Blume–Emery–Griffiths model on the breathing kagome lattice, with J₁, J₂, J₃, K₁, h and D

The infinite breathing kagome lattice has sites (0,0), (2,0), (0,2), repeated with periods (5,0) and (0,5), with metric R² = x² + xy + y². Each site has a spin S = 0 or ±1, and H = Σ J SᵢSⱼ + Σ K Sᵢ²Sⱼ² + Σ D Sᵢ² − Σ h Sᵢ, counting each pair once, with couplings labelled by symmetry class.

class | R² | example | pairs per site
1 | 4 | (0,0) to (2,0) | 1
2 | 9 | (−3,0) to (0,0) | 1
3 | 19 | (−3,0) to (0,2) | 2

Bound the ground-state energy per site, E₀, for (J₁, J₂, J₃, K₁, h, D) = (12, −11, 8, 11, 4, 10), (10, 1, −2, 3, 11, 8), (−3, 1, 1, −2, 4, 4) and (20, 8, −5, 5, 3, 21).

With spatial averages M = ⟨S⟩, Q = ⟨S²⟩, C = ⟨SᵢSⱼ⟩ and X = ⟨Sᵢ²Sⱼ²⟩, the energy per site is E = J₁C₁ + J₂C₂ + 2J₃C₃ + K₁X₁ − hM + DQ. An inequality that holds in every state of a small cluster can be averaged over all the cluster's symmetry images. That makes it a linear constraint on these moments in any configuration, periodic or not. Below, a, b, c, … are the values on a cluster's sites, in order, and brackets give the classes of their pairs. Each step adds a constraint that the last optimum violates, and minimizes E again. The steps were picked from a wider search, with the final certificate known.

For (12, −11, 8, 11, 4, 10), E = −4M + 10Q + 12C₁ − 11C₂ + 16C₃ + 11X₁. Term by term, E ≥ −43 at the moments (M, Q, C₁, C₂, C₃, X₁) = (1, 0, −1, 1, −1, 0).
On the site a (0,0), the integer N = a has ⟨N⟩ = M and ⟨N²⟩ = Q, so N(N−1) ≥ 0 gives L₁ = −M + Q ≥ 0. It was −1 at the last optimum; now linear programming gives E ≥ −39 at (0, 0, −1, 1, −1, 0).
On (−3,0), (0,0) [in class 2], (b−a)(b−a−1) ≥ 0 gives L₂ = Q − C₂ ≥ 0. It was −1; now E ≥ −33 at (1, 1, −1, 1, −1, 0).
On (−3,0), (0,2) [in class 3], (a+b)(a+b−1) ≥ 0 gives L₃ = −M + Q + C₃ ≥ 0. It was −1; now E ≥ −29 at (0, 1, −1, 1, −1, 0).
On (0,0), (2,0) [in class 1], ab + a²b² ≥ 0 in all 3² states, so L₄ = C₁ + X₁ ≥ 0. It was −1; now E ≥ −18 at (0, 1, −1, 1, −1, 1).
On the equilateral triangle a (5,0), b (0,2), c (2,5) [all pairs in class 3], (a+b+c)(a+b+c−1) ≥ 0 gives L₅ = −M + Q + 2C₃ ≥ 0. It was −1; now E ≥ −14 at (−1, 1, −1, 1, −1, 1).
On the sites of L₃, (a+b)(a+b+1) ≥ 0 gives L₆ = M + Q + C₃ ≥ 0. It was −1; now E ≥ −34/3 at (−1/3, 1, −1, 1, −2/3, 1).
On the sites of L₅, (a+b+c)(a+b+c+1) ≥ 0 gives L₇ = M + Q + 2C₃ ≥ 0. It was −2/3; now E ≥ −10 at (0, 1, −1, 1, −1/2, 1).
On (0,0), (2,0), (0,2) [all pairs in class 1], (a+b+c)(a+b+c−1) ≥ 0 gives L₈ = −M + Q + 2C₁ ≥ 0. It was −1; now E ≥ −19/2 at (0, 1, −1/2, 1, −1/2, 1/2).
On the sites of L₄, −a² − b² + a²b² ≥ −1 in all 3² states, so L₉ = 1 − 2Q + X₁ ≥ 0. It was −1/2; now E ≥ −19/3 at (0, 2/3, −1/3, 2/3, −1/3, 1/3).
The certificate is E + 19/3 = 11L₂ + (14/3)L₄ + (25/6)L₅ + (23/6)L₇ + (11/3)L₈ + (19/3)L₉, in which no term is negative. From above, a search of periodic cells suggests S = −1 where x − y ≡ 0 mod 3; S = +1 for 2; otherwise S = 0 (9-site cell). Per cell SᵢSⱼ sums to −3 over 9, 6 over 9 and −6 over 18 pairs, which matches the optimum, so E₀ = −19/3.
Relative to the ordering energy (a uniformly random configuration’s energy minus this one’s), 104/9 + 19/3 = 161/9, the gap went 205%, 183%, 149%, 127%, 65%, 43%, 28%, 20%, 18%, 0, and dropping one constraint reopens it to 26% (L₂), 6.5% (L₄), 9.3% (L₅), 11% (L₇), 20% (L₈) or 18% (L₉). For general couplings the multipliers are −J₂ on L₂, (2J₂ + 4K₁ + 2D − J₁ − 2J₃)/3 on L₄, (J₂ + 2J₃ + 2K₁ + 3h + D − 2J₁)/6 on L₅, (2J₁ − J₂ + 4J₃ − 2K₁ − 3h − D)/6 on L₇, (2J₁ − J₂ + J₃ − 2K₁ − D)/3 on L₈ and (J₁ − 2J₂ + 2J₃ − K₁ − 2D)/3 on L₉. Varying h alone, the proof holds for −13/3 ≤ h ≤ 35/3.

For (10, 1, −2, 3, 11, 8), E = −11M + 8Q + 10C₁ + C₂ − 4C₃ + 3X₁. With L₁ to L₉, E ≥ −13/2 at (1/2, 1/2, 0, −1, 1, 0).
On the sites of L₂, (a+b)(a+b−1) ≥ 0 gives L₁₀ = −M + Q + C₂ ≥ 0. It was −1; now E ≥ −11/2 at (1/2, 1/2, 0, 0, 1, 0).
On the sites of L₃, (a−b)(a−b−1) ≥ 0 gives L₁₁ = Q − C₃ ≥ 0. It was −1/2; now E ≥ −4 at (1, 1, 0, 0, 1, 1).
On the sites of L₂, −a − b + ab ≥ −1 in all 3² states, so L₁₂ = 1 − 2M + C₂ ≥ 0. It was −1; now E ≥ −7/2 at (1/2, 1/2, 0, 0, 1/2, 0).
On the sites of L₈, (a+b+c−1)(a+b+c−2) ≥ 0 gives L₁₃ = 2 − 9M + 3Q + 6C₁ ≥ 0. It was −1; now E ≥ −22/9 at (1/3, 5/9, −1/9, −2/9, 5/9, 1/9).
On (0,−3), (−3,0), (0,0) [all pairs in class 2], (a+b+c)(a+b+c−1) ≥ 0 gives L₁₄ = −M + Q + 2C₂ ≥ 0. It was −2/9; now E ≥ −7/3 at (7/18, 1/2, 0, −1/18, 1/2, 0).
The certificate is E + 7/3 = 3L₄ + 4L₁₁ + (7/6)L₁₃ + (1/2)L₁₄. Take S = +1 where x − y ≡ 0, 7, 8 mod 15; otherwise S = 0 (9-site cell). Per cell SᵢSⱼ sums to 0 over 9, 0 over 9 and 6 over 18 pairs, and the moments are (1/3, 1/3, 0, 0, 1/3, 0), so E₀ = −7/3.
Relative to the ordering energy, 20/3 + 7/3 = 9, the gap went 46%, 35%, 19%, 13%, 1.2%, 0, and dropping one constraint reopens it to 2.8% (L₄), 30% (L₁₁), 13% (L₁₃) or 1.2% (L₁₄). The simpler choice of S = +1 where x + y ≡ 0 mod 5; otherwise S = 0 (3-site cell) has moments (1/3, 1/3, 0, 0, 0, 0), so the certificate's nonzero term is L₁₁ = 1/3, and it lies 4·(1/3) = 4/3 above the lower bound.

For (−3, 1, 1, −2, 4, 4), E = −4M + 4Q − 3C₁ + C₂ + 2C₃ − 2X₁. With L₁ to L₁₄, E ≥ −5 at (1/2, 1/2, 1, 0, 0, 1).
On the sites of L₄, (a−b)(a−b−1) ≥ 0 gives L₁₅ = Q − C₁ ≥ 0. It was −1/2; now E ≥ −4 at (1, 1, 1, 1, 0, 1).
On the sites of L₃, (a+b−1)(a+b−2) ≥ 0 gives L₁₆ = 1 − 3M + Q + C₃ ≥ 0. It was −1; now E ≥ −18/5 at (3/5, 1, 1, 1/5, −1/5, 1).
On the sites of L₃, −a − b + ab ≥ −1 in all 3² states, so L₁₇ = 1 − 2M + C₃ ≥ 0. It was −2/5; now E ≥ −7/2 at (1/2, 1/2, 1/2, 0, 0, 1).
On the sites of L₄, a² + b² − 2a²b² ≥ 0 in all 3² states, so L₁₈ = Q − X₁ ≥ 0. It was −1/2; now E ≥ −10/3 at (1/3, 1, 1, −1/3, −1/3, 1).
The certificate is E + 10/3 = (2/3)L₅ + L₁₂ + 3L₁₅ + (2/3)L₁₇ + (1/3)L₁₈ + (5/3)(1 − X₁). Take S = −1 where x − y ≡ 0, 2, 13 mod 15; otherwise S = +1 (9-site cell). Per cell SᵢSⱼ sums to 9 over 9, −3 over 9 and −6 over 18 pairs, which matches the optimum, so E₀ = −10/3.
Relative to the ordering energy, 16/9 + 10/3 = 46/9, the gap went 33%, 13%, 5.2%, 3.3%, 0, and dropping one constraint reopens it to 1.3% (L₅), 13% (L₁₅), 5.2% (L₁₇) or 3.3% (L₁₈). Dropping just L₁₂ costs nothing. As M = 1/3 + (1/3)L₅ − (2/3)L₁₇ − (1/3)L₁₈ + (1/3)(1 − X₁), any configuration within ε of E₀ has 1/3 − ε ≤ M ≤ 1/3 + (1/2)ε.

For (20, 8, −5, 5, 3, 21), E = −3M + 21Q + 20C₁ + 8C₂ − 10C₃ + 5X₁. With L₁ to L₁₈, E ≥ −9 at (−1, 1, −1, −1, 1, 1).
On the sites of L₁₄, (a+b+c)(a+b+c+1) ≥ 0 gives L₁₉ = M + Q + 2C₂ ≥ 0. It was −2; now E ≥ −1 at (−1, 1, −1, 0, 1, 1).
On the sites of L₈, (a+b+c)(a+b+c+1) ≥ 0 gives L₂₀ = M + Q + 2C₁ ≥ 0. It was −2; now E ≥ −1/3 at (0, 2/3, −1/3, −1/3, 2/3, 1/3).
The certificate is E + 1/3 = (14/3)L₄ + (22/3)L₈ + (1/3)L₉ + 10L₁₁ + 4L₁₉ + (1/3)L₂₀. Take S = −1 where x − y ≡ 0, 7, 8 mod 15; S = +1 for 2, 3, 10; otherwise S = 0 (9-site cell). Per cell SᵢSⱼ sums to −3 over 9, −3 over 9 and 12 over 18 pairs, which matches the optimum, so E₀ = −1/3.
Relative to the ordering energy, 146/9 + 1/3 = 149/9, the gap went 52%, 4.0%, 0, and dropping one constraint reopens it to 7.0% (L₄), 6.7% (L₈), 1.0% (L₉), 58% (L₁₁) or 4.0% (L₂₀). Dropping just L₁₉ costs nothing. For general couplings the multipliers are (4J₃ + 4K₁ + 2D − J₁ − J₂)/3 on L₄, (2J₁ + 2J₂ − 2J₃ − 2K₁ + 3h − D)/6 on L₈, (J₁ + J₂ − 4J₃ − K₁ − 2D)/3 on L₉, −2J₃ on L₁₁, J₂/2 on L₁₉ and (2J₁ − J₂ − 2J₃ − 2K₁ − 3h − D)/6 on L₂₀. Varying J₃ alone, the proof holds for −17/2 ≤ J₃ ≤ −19/4. Above −19/4 the structure is beaten by S = 0 everywhere, with moments (0, 0, 0, 0, 0, 0).

The searches whose results were kept took 0.2 s.